Bottom of the lowest band, from local energies, in a rectangular lattice with plane group p2mm

A particle in the infinite continuum has H = −∇² + V, where

V = 0.8 C₁ − 0.6 C₂ + 0.6 C₃
C₁ = cos x
C₂ = cos y
C₃ = cos x cos y

The coordinates are the phases bᵢ·r of the cell's reciprocal basis, so ∇² = ∂x² + 1.5∂y², with energies in units of ħ²b₁²/2m. Reciprocal vectors G = (h, j) have integer entries, and |G|² = h² + 1.5j². Bound the least energy E₀, which is measured from V's mean.

Bounds are rounded outwards (lower ones down, upper ones up). Percentages come from the printed numbers.

Term by term, V ≥ v = −(0.8×1 + 0.6×1 + 0.6×1) = −2. To improve on E₀ ≥ −2, write H = (∇ + ∇S)†·(∇ + ∇S) + ε, with S real and periodic. Here ε = V + ∇²S − |∇S|² is the local energy of exp(−S). The first term is nonnegative and annihilates exp(−S), so min ε ≤ E₀ ≤ max ε (Barta).

Build S from C₁, C₂ and C₃. Each symmetrized wave C below has −∇²C = tC, so its coefficient in ∇Cᵢ·∇Cⱼ is that in CᵢCⱼ times (tᵢ + tⱼ − t)/2.

wave | t | size at most
C₁ | 1 | 1
C₂ | 1.5 | 1
C₃ | 2.5 | 1
C₄ = cos 2x | 4 | 1
C₅ = cos 2x cos y | 5.5 | 1
C₆ = cos 2y | 6 | 1
C₇ = cos x cos 2y | 7 | 1
C₈ = cos 2x cos 2y | 10 | 1

C₁² = 1/2 + (1/2) C₄, so |∇C₁|² = 1/2 − (1/2) C₄
C₁C₂ = C₃, so ∇C₁·∇C₂ = 0
C₁C₃ = (1/2) C₂ + (1/2) C₅, so ∇C₁·∇C₃ = (1/2) C₂ − (1/2) C₅
C₂² = 1/2 + (1/2) C₆, so |∇C₂|² = 3/4 − (3/4) C₆
C₂C₃ = (1/2) C₁ + (1/2) C₇, so ∇C₂·∇C₃ = (3/4) C₁ − (3/4) C₇
C₃² = 1/4 + (1/4) C₄ + (1/4) C₆ + (1/4) C₈, so |∇C₃|² = 5/8 + (1/8) C₄ − (1/8) C₆ − (5/8) C₈

For S = s₁C₁ + s₂C₂ + s₃C₃, ε has mean −0.5 s₁² − 0.75 s₂² − 0.625 s₃², and its terms include C₁ times 0.8 − s₁ − 1.5 s₂s₃, C₂ times −0.6 − 1.5 s₂ − s₁s₃ and C₃ times 0.6 − 2.5 s₃.

The coefficients 0.8, −0.4 and 0.24 would make ∇²S cancel V. Tuned for a term-by-term estimate, S = 0.26 C₁ − 0.26 C₂ + 0.24 C₃ gives
ε = −0.1205 + 0.6336 C₁ − 0.2724 C₂ + 0.0266 C₄ + 0.0624 C₅ + 0.0579 C₆ − 0.0936 C₇ + 0.036 C₈.
The waves add up to at most 1.1825 in size, so E₀ ≥ −1.303.

Tuned for the true minimum, S = 0.61 C₁ − 0.42 C₂ + 0.031 C₃ gives
ε = −0.318950625 + 0.20953 C₁ + 0.01109 C₂ + 0.5225 C₃ + 0.185929875 C₄ + 0.01891 C₅ + 0.132420125 C₆ − 0.01953 C₇ + 0.000600625 C₈.
At (π, 0), ε ≈ −0.683, and subdivision proves −0.724 ≤ ε ≤ 0.75 everywhere.

Since min ε is concave in S, it can be maximized numerically, and then proved by subdivision. The listed waves join S in order of their terms' sizes in the last ε above. The shortfall is measured from the upper end of −0.533426 ≤ E₀ ≤ −0.533425, which Ritz's method and a Schur complement give in 511 fully symmetric functions (the ground state is positive, so it has that symmetry).

waves in S | rounded coefficients of C₁, C₂, C₃ | E₀ ≥ | relative shortfall | time
C₁, C₂ and C₃ | 0.61, −0.42, 0.032 | −0.724 | 36% | 57 ms
+ C₄, C₆ | 0.69, −0.46, 0.10 | −0.601 | 13% | 27 ms
+ C₅, C₇, C₈ | 0.71, −0.46, 0.13 | −0.586 | 9.9% | 55 ms
+ 8 more from the previous row's ε | 0.78, −0.48, 0.18 | −0.5405 | 1.3% | 92 ms
+ 16 more from the previous row's ε | 0.80, −0.48, 0.19 | −0.53386 | 0.082% | 0.3 s

Second-order perturbation theory gives −0.8²×(1/2)/1 − 0.6²×(1/2)/1.5 − 0.6²×(1/4)/2.5 ≈ −0.4760, which is provably too high, by about 11% of |E₀|.

Scale V by λ, and compare the first row's bound and relative shortfall with those of the Schur complement on the 4 functions of least t, which lowers λV among the rest to a floor proved afresh for each λ. Barta's bounds use the unrounded coefficients.

λ | E₀ at most | floor of λV | rounded coefficients in S | Barta | Schur
0.25 | −0.032413 | −0.5 | 0.20, −0.11, 0.042 | −0.0610 (88%) | −0.032425 (0.037%)
1 | −0.533425 | −2 | 0.61, −0.42, 0.032 | −0.724 (36%) | −0.545 (2.2%)
4 | −4.67 | −8 | 1.5, −1.1, −0.003 | −4.96 (6.2%) | −5.81 (24%)
16 | −25.09 | −32 | 2.2, −1.4, 1.0 | −25.40 (1.2%) | −33.5 (34%)

Barta's bound is the higher only at λ = 4 and 16.